Closed-form bounds for a benzenoid C₃₀H₁₆ hydrocarbon of eight rings in the Hubbard model

The molecule is C₃₀H₁₆, with the SMILES c1cc2cccc3c2c(c1)cc1c2cccc4cc5cccc6ccc(c13)c(c65)c42. Its 30 carbons, numbered in that order, have one π orbital each, and the 37 bonds are 1–2–…–10, 11–12–…–27, 28–29, 1–10, 3–8, 7–27, 9–11, 12–27, 13–30, 17–30, 19–29, 23–29, 26–28 and 28–30. The Hamiltonian is H = −t Σ hᵢⱼ + U Σ nᵢ↑nᵢ↓, where hᵢⱼ = Σσ (c†ᵢσ cⱼσ + h.c.) hops along a bond. Here t = 1 and U = 2, so energies are in units of t.

We bracket E₀, the lowest energy of this finite lattice model with 30 π electrons, from the bond graph and its spectrum. Working figures are rounded, while bounds come from interval arithmetic.

Bounds are rounded outwards (lower ones down, upper ones up), and working figures to the nearest. Gaps and percentages come from the printed bounds.

The graph is bipartite, with the 15 atoms 1, 3, 5, 7, 9, 12, 14, 16, 18, 20, 22, 24, 26, 29 and 30 on one sublattice and 15 on the other, so by Lieb's theorem the ground state has spin 0. Its adjacency matrix A has no zero eigenvalues, and the eigenvalues are ±x, where y = x² solves y¹⁵ − 37y¹⁴ + 608y¹³ − … − 144 = 0. So x = 2.66309, 2.43151, 2.14984, 1.98723, 1.75534, 1.62495, 1.52866, 1.33724, 1.18051, 1 (three times), 0.85122, 0.66912 and 0.11064. Dropping the repulsion gives E₀ ≥ −2Σx ≥ −42.579.

At half filling the repulsion equals Σ(nᵢ − 1)². Give each atom all of its repulsion and half of each hop. Its d neighbours act as one orbital with hopping √d/2, so that star's lowest energy is 0.5 − √(0.25 + d). With 16 of degree 2 and 14 of degree 3, E₀ ≥ −16×1.0000 − 14×1.3028 = −34.2392.

Langer and Mattis's bound splits H − 15 by spin, into two copies of Tσ + 0.5Σsᵢ(nᵢσ − ½), where Tσ is one spin's hopping and sᵢ = 2nᵢ,−σ − 1 = ±1 is conserved. With s the diagonal matrix of those signs, each is at least −½tr√(A² + 0.25 − 0.5(As + sA)). Changing sign on one sublattice reverses only the last term, so by concavity it can be dropped:
E₀ ≥ 15 − tr√(A² + 0.25) ≈ 15 − 2(2.7096 + 2.4824 + 2.2072 + 2.0492 + 1.8252 + 1.7001 + 1.6084 + 1.4277 + 1.2820 + 3×1.1180 + 0.9872 + 0.8353 + 0.5121) = −30.9608, and the certified bound is E₀ ≥ −30.961.

Counting closed walks avoids the eigenvalues. From tr A² = 74, Jensen's inequality gives E₀ ≥ 15 − 30√(37/15 + 0.25) ≥ −34.447. The graph has 37 bonds, 58 two-bond paths, 93 three-bond paths, 14 three-armed stars and eight 6-cycles, so tr A⁴ = 2×37 + 4×58 = 306 and tr A⁶ = 2×37 + 12×58 + 6×93 + 12×14 + 12×8 = 1592. The Gauss rule with these moments of y = x² has nodes at the roots of 926y² − 6279y + 6043, 1.1613 and 5.6195, with weights 21.2159 and 8.7841. It can only overestimate √(y + 0.25), whose fourth derivative is negative, so E₀ ≥ −31.486, which recovers 85% of the 3.486 that Jensen lost.

For upper bounds, let the two spins fill the negative levels of −A with opposite staggered potentials ±Δ. At Δ = 0.2, with ω = √(x² + Δ²), each eigenvalue ±x contributes −x²/ω to the hopping energy and Δ/ω to the total staggered moment.

x | eigenvalues | ω | x²/ω | Δ/ω
2.66309 | 2 | 2.6706 | 2.6556 | 0.0749
2.43151 | 2 | 2.4397 | 2.4233 | 0.0820
2.14984 | 2 | 2.1591 | 2.1406 | 0.0926
1.98723 | 2 | 1.9973 | 1.9772 | 0.1001
1.75534 | 2 | 1.7667 | 1.7441 | 0.1132
1.62495 | 2 | 1.6372 | 1.6128 | 0.1222
1.52866 | 2 | 1.5417 | 1.5157 | 0.1297
1.33724 | 2 | 1.3521 | 1.3225 | 0.1479
1.18051 | 2 | 1.1973 | 1.1640 | 0.1670
1.00000 | 6 | 1.0198 | 0.9806 | 0.1961
0.85122 | 2 | 0.8744 | 0.8287 | 0.2287
0.66912 | 2 | 0.6984 | 0.6411 | 0.2864
0.11064 | 2 | 0.2286 | 0.0535 | 0.8749

The hopping energy is −42.0418, and the moment per atom is m = 0.20053. Each atom's double occupancy is (1 − mᵢ²)/4, and uneven moments only lower the total, so this spin-density wave's repulsion is at most 15(1 − m²) ≈ 14.3968, and E₀ ≤ −27.644. A self-consistent unrestricted determinant reaches −27.707, with |n↑ − n↓| = 0.40 (18), 0.35 (11), 0.31 (2, 10), 0.30 (20), 0.29 (22), 0.27 (4), 0.26 (6, 16), 0.24 (14), 0.22 (24), 0.21 (27), 0.19 (1), 0.18 (21, 25), 0.17 (5, 15), 0.16 (12, 26), 0.15 (9, 19), 0.14 (7, 13, 17), 0.13 (3, 23, 28, 30) and 0.11 (8, 29) on the atoms in brackets.

The free determinant Φ can also be mixed with Σ(nᵢ↑ − ½)(nᵢ↓ − ½)Φ. Φ's bond orders pᵢⱼ = (sign A)ᵢⱼ run from 0.420 on 12–13 to 0.764 on 24–25. Before rounding, they have Σp⁴ = 4.596 over all pairs and Σp³ = 7.420 over bonds. By Wick's theorem the new state has norm² v = (30 + 2×4.596)/16 = 2.450, and lies (42.579 + 2×7.420)/(4v) = 5.859 above Φ. This two-state mixture has about −27.579 + 2.9295 − √(2.9295² + 4v), and gives E₀ ≤ −28.936.

With the two-state mixture, −30.961 ≤ E₀ ≤ −28.936, a gap of 7.0% of that state's binding energy from separate atoms. Redoing the closed-form constructions at other U, with Δ retuned (to 0, the free determinant, for U ≤ 1), gives:

U | E₀ ≥ | ≤ spin-density wave | ≤ two-state mixture | gap to the best of these
0.5 | −39.111 | −38.828 | −38.931 | 0.46%
1 | −36.074 | −35.078 | −35.470 | 1.7%
4 | −23.613 | −16.900 | −16.560 | 40%
8 | −15.424 | −9.021 | 7.493 | 71%
16 | −8.733 | −4.595 | 55.140 | 90%